How a Zeeman field on C2 polarizes the rest of cyclopropenone

Cyclopropenone, C₃H₂O, is the planar ring C(O)–CH–CH, numbered 1 to 3 in that order, with O4 on C1. The ring atoms lie on a circle in the yz plane, with z pointing from its centre to C1 and numbers increasing from +z towards +y, and outside bonds are radial. Its bonds, and their symmetric copies, are C1–C2 = 1.44, C2–C3 = 1.35, C1–O4 = 1.20 and C–H = 1.09 Å. Ĥ is the Coulomb Hamiltonian of 4 π electrons (24 more are frozen) in 4 orbitals: π₁² π₂² of Hartree–Fock (RHF) in cc-pVDZ, and the 2 virtual π combinations closest to the STO-3G space. Its rounded integrals define a finite-basis problem, not the continuum one. Energies are in Eh, with totals counted from E(RHF) = −189.548 Eh. The Fock levels are π₁ −0.575 (38% on C1), π₂ −0.414 (42% on O4), π₃ 0.231 (50% each on C2 and C3) and π₄ 0.307 (62% on C1). Percentages are uncertified weights of orbitals on atoms and, below, of vectors in excitations i → a of the RHF determinant (only the largest are listed).

ψ is the lowest of 12 ¹A₁ states (in C₂v), with energy E₀. Let O_b be the π spin S_z on atom b, in Löwdin-orthogonalized projections of the valence STO-3G functions. Adding −εO_a to Ĥ, where a is C2, changes ⟨O_b⟩ by εR_b to first order. Bound R_b, first when b is C3. Bounds are rounded outwards. Widths are taken from the printed bounds; other table entries, intermediate steps and diagnostics use unrounded values.

As an exception, the self-response's ratio to the uncoupled one comes from the printed numbers. Its range is rounded outwards.

R_b = 2⟨f|K⁻¹|g⟩, where K = Ĥ − E₀, and f and g are O_aψ and O_bψ, both triplets. An untimed diagonalization, then verified, supplies ψ and the gap in K ⪰ Δ for each symmetry in which f has a part:
symmetry | states | lowest state | Δ | f consists of | ‖f‖ | ‖g‖ | ⟨f, g⟩
³A₁ | 6 | 71% π₂ → π₄ | 0.313 | 69% π₂ → π₄ and 31% π₁ → π₄ | 0.1183 | 0.1183 | 0.014
³B₂ | 9 | 85% π₂ → π₃ | 0.238 | 67% π₂ → π₃ and 30% π₁ → π₃ | 0.3799 | 0.3799 | −0.1443

For any x and y, with residuals r = f − Kx and s = g − Ky, J = ⟨f, y⟩ + ⟨x, s⟩ is off by ⟨r|K⁻¹|s⟩. As ‖2K⁻¹ − 1/Δ‖ ≤ 1/Δ, R_b lies in 2J + (⟨r, s⟩ ± ‖r‖‖s‖)/Δ, summed over symmetries (Barnsley–Robinson). With x = y = 0 this is (0.01399 ± 0.1183×0.1183)/0.313 + (−0.1443 ± 0.3799×0.3799)/0.238 ≈ [−1.22, 0.09]. Taking x = f/ω, with f's mean excitation energy ω = 0.459 and 0.252, and y likewise, gives −1.0840 + (0.0003176 ± 0.01782×0.01782)/0.313 + (−0.007582 ± 0.08708×0.08708)/0.238 ≈ [−1.148, −1.082]. Later rows make J stationary in larger spaces: the span of O_cψ over all atoms c, or excitations of the determinant. Widths are relative to the uncertified R_b = −1.11.
x and y | dimension | ms | 2J | centre shift | ± | R_b | relative width | R_a
x = y = 0 | 0 | 1 | 0 | −0.562 | 0.651 | [−1.22, 0.09] | 118% | [0.00, 1.31]
x ∝ f, y ∝ g | 2 | 0.7 | −1.084 | −0.0308 | 0.0329 | [−1.148, −1.082] | 5.9% | [1.205, 1.272]
span of all O_cψ | 3 | 1 | −1.0823 | −0.0318 | 0.0319 | [−1.147, −1.082] | 5.9% | [1.207, 1.272]
singles | 4 | 0.9 | −0.982 | −0.28 | 0.281 | [−1.55, −0.98] | 51% | [1.10, 1.67]
up to doubles | 11 | 0.8 | −1.014 | −0.266 | 0.266 | [−1.55, −1.01] | 49% | [1.13, 1.68]

The 3 vectors made from the correlated ψ give an interval 8.3 times narrower than the 11 excitations of the determinant.

For all atoms, beside the uncertified sum over uncoupled RHF orbitals:
b | bonds from C2 | ⟨f, g⟩ | uncoupled | x ∝ f, y ∝ g | span of all O_cψ | first of all the trial spaces to fix the sign
C2 | 0 | 0.1583 | 0.351 | [1.205, 1.272] | [1.207, 1.272] | x ∝ f, y ∝ g
C1 | 1 | −0.0185 | −0.047 | [−0.0559, −0.0460] | [−0.04854, −0.04769] | x ∝ f, y ∝ g
C3 | 1 | −0.1304 | −0.273 | [−1.148, −1.082] | [−1.147, −1.082] | x ∝ f, y ∝ g
O4 | 2 | −0.0095 | −0.031 | [−0.0801, −0.0741] | [−0.07782, −0.07704] | x ∝ f, y ∝ g

Alternation of the sign with the number of bonds provably fails at O4. By the best bounds on R_a, the self-response is 3.43 to 3.63 times the uncoupled one.